OHe⁹⁺ at a bond length of 0.8, lowest δ state: bounding the mean distance from the nucleus of charge 8 from both sides by a moment bootstrap

An electron moves around two fixed nuclei on the z axis: A, of charge 8, at z = −0.4, and B, of charge 2, at z = 0.4. Its distances are a from A and b from B. E is the lowest level with angular momentum 2 about the z axis. In atomic units, without the constant Coulomb energy between A and B,
  H = −∇²/2 + V, with V = −8/a − 2/b.
Take it as known from a trial state that E ≤ −5.11212. The trial state's other means are not bounds, however. The task is to bound the mean distance from the nucleus of charge 8 in the exact state, without a basis set.

Use the prolate spheroidal coordinates λ = 5(a + b)/4 and μ = 5(a − b)/4, and let p = λ² − μ², so that λ ≥ 1, −1 ≤ μ ≤ 1 and V = 15μ/p − 25λ/p. The lowest state is unique and has no nodes beyond those that its symmetry forces, so it is χ times a function of λ and μ, where χ = (x + iy)². As ∇²χ = 0, ∇²(χf) = χΔf, where Δf = ∇²f + 2∇χ·∇f/χ. Then
  |∇λ|² = 25(λ² − 1)/(4p), |∇μ|² = 25(1 − μ²)/(4p), ∇λ·∇μ = 0, Δλ = 75λ/(2p), Δμ = −75μ/(2p).
The quantity to bound is the mean of O = 2λ/5 + 2μ/5. In the trial state, which comes from a large variational calculation, this mean is about 1.160 (computed).

Let ψ be the lowest state, ⟨X⟩ the mean of X with weight |ψ|², and g = ∇ ln(ψ/χ). For any function f, ⟨f(H − E)⟩ = 0, which after integrating by parts reads
  ⟨f|g|²/2 + f(V − E) − Δf/4⟩ = 0.
For any vector field Y, integrating by parts gives
  ⟨Y·g + div Y/2⟩ = 0,
where div includes the weight |χ|², so that div(h∇v) = ∇h·∇v + hΔv. Here Y and ∇f must stay bounded near the charges, have no jumps, and grow at most like a power, so that no boundary term is left. The bootstrap keeps a few of these identities, forgets that they come from a wave function, and allows any probability distribution of the configuration and of g that satisfies them. The bound is the most extreme mean of any allowed distribution. An identity that this distribution already satisfies can't improve it alone. One that it violates may not either, if other distributions tie with it. To prove a bound, add the identities with multipliers, so that f and Y become sums. Completing the square in g gives
  ⟨f(V − E) − Δf/4 + div Y/2 − |Y|²/(2f)⟩ ≤ 0, provided that f ≥ 0.
As f ≥ 0, this stays true with E raised to −5.11212. Call the function in these brackets U. Then if O + U ≥ C everywhere, ⟨O⟩ ≥ C, and if O − U ≤ C everywhere, ⟨O⟩ ≤ C. “Proved” means that this was verified rigorously for all configurations by Bernstein subdivision. Proved bounds are rounded outwards. Limits are for ε → 0⁺, and a vanishing probability can still add to a mean that is large there. The distributions are rounded, so they meet even the kept identities only to within about 3% of their terms.

Each round scans a list of 26 simple identities for single additions, taking each f with its matching Y. It also looks for groups, by adding all the identities up to some degree and, if they gain, dropping the least useful in turn. It sets aside additions that gain too little, are numerically doubtful, or would bring more than 6 new identities or 14 in all. Of the rest it keeps the one with the largest estimate of ln(old gap/new gap)/(n + 1), even if another has a better bound. Here n is the number of identities added, and the gap is to the trial state's mean of O. Any other additions shown are picked afterwards, and only if their bounds are worse and don't nearly tie. The tests on the distributions also come afterwards, and play no part in the choice.

First the lower bound. Start with (1) and (2):
  (1) f = 1: ⟨|g|²⟩/2 + 15⟨μ/p⟩ − 25⟨λ/p⟩ − E = 0.
  (2) Y = ∇λ: ⟨∇λ·g⟩ + 75⟨λ/p⟩/4 = 0.
With f = 0.01 and Y = 0.04∇λ, ⟨O⟩ ≥ 0.2 is proved.

Round 1. Some of the candidate identities:
  (3) Y = μ∇λ: ⟨μ∇λ·g⟩ + 75⟨λμ/p⟩/4 = 0.
  (4) Y = ∇μ: ⟨∇μ·g⟩ − 75⟨μ/p⟩/4 = 0.
  (5) Y = λ∇μ: ⟨λ∇μ·g⟩ − 75⟨λμ/p⟩/4 = 0.
Adding identities to those kept so far would give (computed):
  (3): no gain (meaning under about 1% of what is left to gain)
  (4): ⟨O⟩ ≥ 0.70
  (5): ⟨O⟩ ≥ 0.86
Keep (5). With f = 0.229 and Y = 0.37∇λ + 0.12λ∇μ, ⟨O⟩ ≥ 0.86 is proved.

Round 2. Some of the candidate identities:
  (6) Y = μ∇μ: ⟨μ∇μ·g⟩ + 25⟨1/p⟩/8 − 175⟨μ²/p⟩/8 = 0.
  (7) f = λ: ⟨λ|g|²⟩/2 − 75⟨λ/p⟩/8 − 25⟨λ²/p⟩ + 15⟨λμ/p⟩ − E⟨λ⟩ = 0.
  (8) Y = λ∇λ: ⟨λ∇λ·g⟩ + 175⟨λ²/p⟩/8 − 25⟨1/p⟩/8 = 0.
Adding identities to those kept so far would give (computed):
  (4): no gain
  (4), (6), (7) and (8): ⟨O⟩ ≥ 1.020
  (6): ⟨O⟩ ≥ 0.883
  (3): no gain
Keep (4), (6), (7) and (8). Leaving one of them out would give, for example (computed):
  (4), (7) and (8) alone: ⟨O⟩ ≥ 0.932
  (4), (6) and (7) alone: ⟨O⟩ ≥ 0.925
With f = 0.94 + 0.07λ and Y = (1.2 + 0.13λ)∇λ + (0.6 + 0.17λ − 0.14μ)∇μ, ⟨O⟩ ≥ 1.016 is proved.
The allowed distribution with the smallest ⟨O⟩ is about this one (computed), which no wave function has:
  probability 0.916 at λ = 2.58, μ = −0.38 (0.88 from A), with g = −1.37∇λ − 0.974∇μ
  probability 0.084 at λ = 2.6, μ = 1 (on the axis, 0.64 from B), with g = −1.37∇λ − 0.804∇μ
  probability 0.24ε at λ = 1/ε + 1, μ = 0 (far away, in the midplane), with g = −1.86∇λ − 2.43∇μ

Round 3. Some of the candidate identities, tested on this distribution with E = −5.11212:
  (9) f = μ: ⟨μ|g|²⟩/2 + 75⟨μ/p⟩/8 − 25⟨λμ/p⟩ + 15⟨μ²/p⟩ − E⟨μ⟩ = 0.
    Here the left side is −1.42 − 0.36 + 2.50 + 0.52 − 1.35 ≈ −0.11.
  (3) as above.
    Here the left side is 1.87 − 1.87 ≈ 0.00.
  (10) f = λ²: ⟨λ²|g|²⟩/2 + 25⟨1/p⟩/8 − 175⟨λ²/p⟩/8 − 25⟨λ³/p⟩ + 15⟨λ²μ/p⟩ − E⟨λ²⟩ = 0.
    Here the left side tends to +∞.
  (11) Y = λ²∇λ: ⟨λ²∇λ·g⟩ + 25⟨λ³/p⟩ − 25⟨λ/p⟩/4 = 0.
    Here the left side tends to −∞.
Adding identities to those kept so far would give (computed):
  (3) and (9): ⟨O⟩ ≥ 1.048
  (10) and (11): ⟨O⟩ ≥ 1.099
  (3): no gain
Keep (10) and (11). Leaving one of them out would give, for example (computed):
  (10) alone: ⟨O⟩ ≥ 1.097
With f = 1.958 − 0.24λ + 0.008λ² and Y = (2.23 − 0.2λ + 0.004λ²)∇λ + (1.4 − 0.051λ − 0.19μ)∇μ, ⟨O⟩ ≥ 1.097 is proved.
The allowed distribution with the smallest ⟨O⟩ is about this one (computed), which no wave function has:
  probability 0.54019 at λ = 2.27, μ = −0.35 (0.77 from A), with g = −1.24∇λ − 0.929∇μ
  probability 0.42 at λ = 4.14, μ = −0.37 (1.5 from A), with g = −1.34∇λ − 1.14∇μ
  probability 0.039 at λ = 2, μ = 1 (on the axis, 0.40 from B), with g = −1.22∇λ − 0.734∇μ
  probability 0.0008 at λ = 1, μ = −0.9 (between A and B, 0.040 from A), with g = −1.18∇λ − 0.881∇μ
  probability 0.00001 at λ = 18, μ = −1 (on the axis, 6.8 from A), with g = 0.32∇λ − 2.92∇μ

Round 4. Some of the candidate identities, tested on this distribution with E = −5.11212:
  (12) Y = λμ∇μ: ⟨λμ∇μ·g⟩ + 25⟨λ/p⟩/8 − 175⟨λμ²/p⟩/8 = 0.
    Here the left side is 0.67 + 1.18 − 1.60 ≈ 0.25.
  (9) as above.
    Here the left side is −1.52 − 0.35 + 2.52 + 0.49 − 1.57 ≈ −0.43.
  (3) as above.
    Here the left side is 2.15 − 1.89 ≈ 0.26.
Adding identities to those kept so far would give (computed):
  (12): ⟨O⟩ ≥ 1.103
  (3) and (9): ⟨O⟩ ≥ 1.133
Keep (3) and (9). Leaving one of them out would give, for example (computed):
  (3) alone: ⟨O⟩ ≥ 1.106
  (9) alone: ⟨O⟩ ≥ 1.110
With f = 2.482 − 0.255λ − 0.52μ + 0.0084λ² and Y = (2.8443 − 0.2λ − 0.6μ + 0.003λ²)∇λ + (1.75 − 0.12λ − 0.651μ)∇μ, ⟨O⟩ ≥ 1.131 is proved.

Now the upper bound. Start with (1) and (2).
No bound is found with these alone, so the search first adds (5), (6), (7), (8) and (9).
With f = 0.047 + 0.249λ + 0.06μ and Y = (0.18 + 0.26λ)∇λ + (0.17λ − 0.12μ)∇μ, ⟨O⟩ ≤ 1.204 is proved.
The allowed distribution with the largest ⟨O⟩ is about this one (computed), which no wave function has:
  probability 0.65 at λ = 2.3, μ = −0.27 (0.81 from A), with g = −1.29∇λ − 0.702∇μ
  probability 0.18 at λ = 4.1, μ = 1 (on the axis, 1.2 from B), with g = −1.1∇λ − 0.512∇μ
  probability 0.17 at λ = 5.4, μ = −1 (on the axis, 1.8 from A), with g = −1.19∇λ − 0.78∇μ

Round 1. Some of the candidate identities, tested on this distribution with E = −5.11212:
  (13) Y = λ²∇μ: ⟨λ²∇μ·g⟩ − 75⟨λ²μ/p⟩/4 = 0.
    Here the left side is −2.68 + 3.05 ≈ 0.37.
  (4) as above.
    Here the left side is −0.507 + 0.530 ≈ 0.023.
  (12) as above.
    Here the left side is 0.31 + 1.14 − 2.19 ≈ −0.74.
Adding identities to those kept so far would give (computed):
  (13): ⟨O⟩ ≤ 1.200
  (4): ⟨O⟩ ≤ 1.202
  (12): ⟨O⟩ ≤ 1.183
Keep (12). With f = −0.021 + 0.285λ + 0.046μ and Y = (0.102 + 0.31λ)∇λ + (0.18λ − 0.017μ − 0.036λμ)∇μ, ⟨O⟩ ≤ 1.184 is proved.
The allowed distribution with the largest ⟨O⟩ is about this one (computed), which no wave function has:
  probability 0.456 at λ = 2.09, μ = −0.34 (0.70 from A), with g = −1.34∇λ − 0.729∇μ
  probability 0.45 at λ = 4.2, μ = −0.3 (1.6 from A), with g = −1.21∇λ − 0.694∇μ
  probability 0.092 at λ = 3.3, μ = 1 (on the axis, 0.92 from B), with g = −1.17∇λ − 0.475∇μ
  probability 0.002 at λ = 1.2, μ = 1 (on the axis, 0.080 from B), with g = −1.29∇λ − 0.425∇μ

Round 2. Some of the candidate identities, tested on this distribution with E = −5.11212:
  (14) Y = λμ²∇μ: ⟨λμ²∇μ·g⟩ + 25⟨λμ/p⟩/4 − 25⟨λμ³/p⟩ = 0.
    Here the left side is −0.143 − 0.452 − 0.611 ≈ −1.206.
  (15) f = μ²: ⟨μ²|g|²⟩/2 − 25⟨1/p⟩/8 + 175⟨μ²/p⟩/8 − 25⟨λμ²/p⟩ + 15⟨μ³/p⟩ − E⟨μ²⟩ = 0.
    Here the left side is 0.84 − 0.46 + 0.62 − 1.79 + 0.13 + 0.96 ≈ 0.30.
  (16) Y = μ²∇λ: ⟨μ²∇λ·g⟩ + 75⟨λμ²/p⟩/4 = 0.
    Here the left side is −1.33 + 1.35 ≈ 0.02.
  (4) as above.
    Here the left side is −0.533 + 0.568 ≈ 0.035.
Adding identities to those kept so far would give (computed):
  (14): ⟨O⟩ ≤ 1.1768
  (15) and (16): ⟨O⟩ ≤ 1.1790
  (16): no gain
  (4): no gain
Keep (14). With f = −0.0154 + 0.2927λ + 0.0466μ and Y = (0.111 + 0.32λ)∇λ + (0.19λ − 0.018μ − 0.034λμ − 0.0054λμ²)∇μ, ⟨O⟩ ≤ 1.1771 is proved.
The allowed distribution with the largest ⟨O⟩ is about this one (computed), which no wave function has:
  probability 0.43 at λ = 3.82, μ = −0.11 (1.5 from A), with g = −1.21∇λ − 0.676∇μ
  probability 0.32 at λ = 2.02, μ = −0.47 (0.62 from A), with g = −1.37∇λ − 0.762∇μ
  probability 0.1 at λ = 3.25, μ = 0.43 (1.1 from B), with g = −1.2∇λ − 0.585∇μ
  probability 0.083 at λ = 1.87, μ = 0.39 (0.59 from B), with g = −1.29∇λ − 0.585∇μ
  probability 0.067 at λ = 5.3, μ = −1 (on the axis, 1.7 from A), with g = −1.21∇λ − 0.79∇μ

Round 3. Some of the candidate identities, tested on this distribution with E = −5.11212:
  (3) as above.
    Here the left side is 1.38 − 1.36 ≈ 0.02.
  (4) as above.
    Here the left side is −0.536 + 0.579 ≈ 0.043.
  (17) f = λμ: ⟨λμ|g|²⟩/2 + 15⟨λμ²/p⟩ − 25⟨λ²μ/p⟩ − E⟨λμ⟩ = 0.
    Here the left side is −3.10 + 0.96 + 4.96 − 3.27 ≈ −0.45.
  (18) Y = λμ∇λ: ⟨λμ∇λ·g⟩ + 175⟨λ²μ/p⟩/8 − 25⟨μ/p⟩/8 = 0.
    Here the left side is 4.71 − 4.34 + 0.10 ≈ 0.47.
Adding identities to those kept so far would give (computed):
  (3): ⟨O⟩ ≤ 1.1766
  (4): ⟨O⟩ ≤ 1.1762
  (17) and (18): ⟨O⟩ ≤ 1.1708
Keep (17) and (18). Leaving one of them out would give, for example (computed):
  (18) alone: no gain
  (17) alone: no gain
With f = −0.0054 + 0.3004λ + 0.0239μ + 0.0695λμ and Y = (0.126 + 0.33λ + 0.09λμ)∇λ + (0.23λ − 0.0372μ + 0.021λμ − 0.014λμ²)∇μ, ⟨O⟩ ≤ 1.1714 is proved.
The allowed distribution with the largest ⟨O⟩ is about this one (computed), which no wave function has:
  probability 0.826 at λ = 2.61, μ = −0.19 (0.97 from A), with g = −1.27∇λ − 0.805∇μ
  probability 0.058 at λ = 2.3, μ = −1 (on the axis, 0.52 from A), with g = −1.35∇λ − 0.968∇μ
  probability 0.057 at λ = 8.6, μ = −1 (on the axis, 3.0 from A), with g = −1.12∇λ − 0.876∇μ
  probability 0.044 at λ = 7.4, μ = 1 (on the axis, 2.6 from B), with g = −1.17∇λ − 0.623∇μ
  probability 0.015 at λ = 1.9, μ = 1 (on the axis, 0.36 from B), with g = −1.28∇λ − 0.573∇μ

Round 4. Some of the candidate identities, tested on this distribution with E = −5.11212:
  (10) as above.
    Here the left side is 54.8 + 0.4 − 22.4 − 80.0 − 3.3 + 64.5 ≈ 14.0.
  (11) as above.
    Here the left side is −88.5 + 80.0 − 2.3 ≈ −10.8.
  (13) as above.
    Here the left side is −4.03 + 4.15 ≈ 0.12.
  (16) as above.
    Here the left side is −1.53 + 1.24 ≈ −0.29.
  (3) as above.
    Here the left side is 1.52 − 1.52 ≈ 0.00.
  (4) as above.
    Here the left side is −0.591 + 0.579 ≈ −0.012.
Adding identities to those kept so far would give (computed):
  (10), (11) and (13): ⟨O⟩ ≤ 1.1670
  (16): ⟨O⟩ ≤ 1.1706
  (3): no gain
  (4): no gain
Keep (10), (11) and (13). Leaving one of them out would give, for example (computed):
  (10) and (11) alone: ⟨O⟩ ≤ 1.1704
  (10) and (13) alone: ⟨O⟩ ≤ 1.1705
With f = 0.0075 + 0.1557λ + 0.0354μ + 0.02346λ² + 0.093λμ and Y = (0.0734 + 0.168λ + 0.03λ² + 0.12λμ)∇λ + (0.104λ − 0.03μ + 0.028λ² + 0.05λμ − 0.015λμ²)∇μ, ⟨O⟩ ≤ 1.1673 is proved.

Together, 1.131 ≤ ⟨O⟩ ≤ 1.1673.